Two electrons on a ring with a barrier

Two electrons (ħ = m = 1) move in the continuum on a ring of circumference 8, with −4 ≤ x ≤ 4, in the potential v(x) = 2χ[−0.5, 0.5], where χ is 1 on its interval and 0 elsewhere. They have the softened Coulomb repulsion w(r) = 1/√(r² + 0.25) along the chord r = (8/π)|sin(πΔx/8)|. E is the lowest singlet without flux. What does a flux Φ of half a quantum do?

Bounds, including those on w and one-electron levels, are rounded outwards (lower ones down, upper ones up). Tabulated gaps come from the printed numbers.

The lowest one-electron levels are:
Φ | orbital | free wavenumber | energy to first order in v | certified at least
0 | 1 | 0 | 0 + 0.250 | 0.071
0 | 2, 3 | ±(1/4)π | 0.308 + 0.250 ± 0.225 | 0.327, 0.629
0 | 4, 5 | ±(1/2)π | 1.234 + 0.250 ± 0.159 | 1.305, 1.693
½ | 1, 2 | ±(1/8)π | 0.077 + 0.250 ± 0.244 | 0.081, 0.283
Dropping w gives E ≥ 2 × 0.071 = 0.142, and w ≥ w(8/π) ≥ 0.385 raises that to 0.527.

A preliminary trial state gives E ≤ 0.8. Bazley's inequality w ≥ P[P(w + c)⁻¹P]⁻¹P − c holds for any projection P and shift c > 0. If P keeps the orbital products with energy under the cutoff 0.8 + c, all others stay at or above 0.8, and a finite matrix gives the bound. For the orbitals (1,1) alone, ⟨w⟩ ≈ 0.868 would become 1/0.6935 − 0.7 ≈ 0.742 at c = 0.7. The cutoff 1.5 keeps seven singlets and gives 0.792. The best trial state's main configurations in the first eight orbitals have these uncertified weights.
orbitals | energy | in that matrix's lowest state | in the best trial state
(1,1) | 2 × 0.071 = 0.142 | 0.7714 | 0.7609
(2,2) | 2 × 0.327 = 0.654 | 0.1507 | 0.1560
(1,3) | 0.071 + 0.629 = 0.700 | 0.0694 | 0.0721
(3,3) | 2 × 0.629 = 1.258 | 0.0085 | 0.0091
(2,4) | 0.327 + 1.305 = 1.632 | left out | 0.0014
all others | – | under 0.0005 | 0.0005

Rayleigh–Ritz gives upper bounds, and gaps are relative to w's effect, 0.652.
c | cutoff | states | lower | upper | gap | time
0.7 | 1.5 | 7 | 0.7925 | 0.7980 | 0.84% | 40 ms
3 | 3.8 | 20 | 0.79418 | 0.79473 | 0.084% | 40 ms
10 | 10.8 | 55 | 0.794380 | 0.794425 | 0.0069% | 40 ms
30 | 30.8 | 159 | 0.794390 | 0.794408 | 0.0028% | 70 ms
At the fixed cutoff 10.8, c = 0.5 gives 0.794219, c = 5 gives 0.794358, c = 10 gives 0.794380 and c = 11 gives only the omitted states' 10.8 − 11 = −0.2. Altogether 0.794390 ≤ E ≤ 0.794408. Even without w, the enclosures of the orbital energies would leave a gap of 7.7×10⁻⁶.

The same method encloses the other states.
state | bound without w | main orbitals and weight | lower | upper | minus E
lowest triplet at Φ = 0 | 0.398 | (1,2), 98% | 0.867199 | 0.867213 | [0.072791, 0.072823]
lowest singlet at Φ = ½ | 0.162 | (1,1), 70% | 0.827978 | 0.827990 | [0.033570, 0.033600]
lowest triplet at Φ = ½ | 0.364 | (1,2), 99% | 0.834892 | 0.834911 | [0.040484, 0.040521]
The flux raises the ground state by between 0.033570 and 0.033600. The ground state is a singlet at both fluxes.

Other repulsions give:
w | ground state at Φ = 0 | at Φ = ½ | shift
0.1/√(r² + 0.25) | singlet [0.22644, 0.22646] | singlet [0.25065, 0.25066] | [0.02419, 0.02422]
0.25/√(r² + 0.25) | singlet [0.34223, 0.34225] | singlet [0.37023, 0.37024] | [0.02798, 0.02801]
0.5/√(r² + 0.25) | singlet [0.51182, 0.51184] | singlet [0.54381, 0.54383] | [0.03197, 0.03201]
1.5/√(r² + 0.25) | singlet [1.04093, 1.04096] | triplet [1.06098, 1.06101] | [0.02002, 0.02008]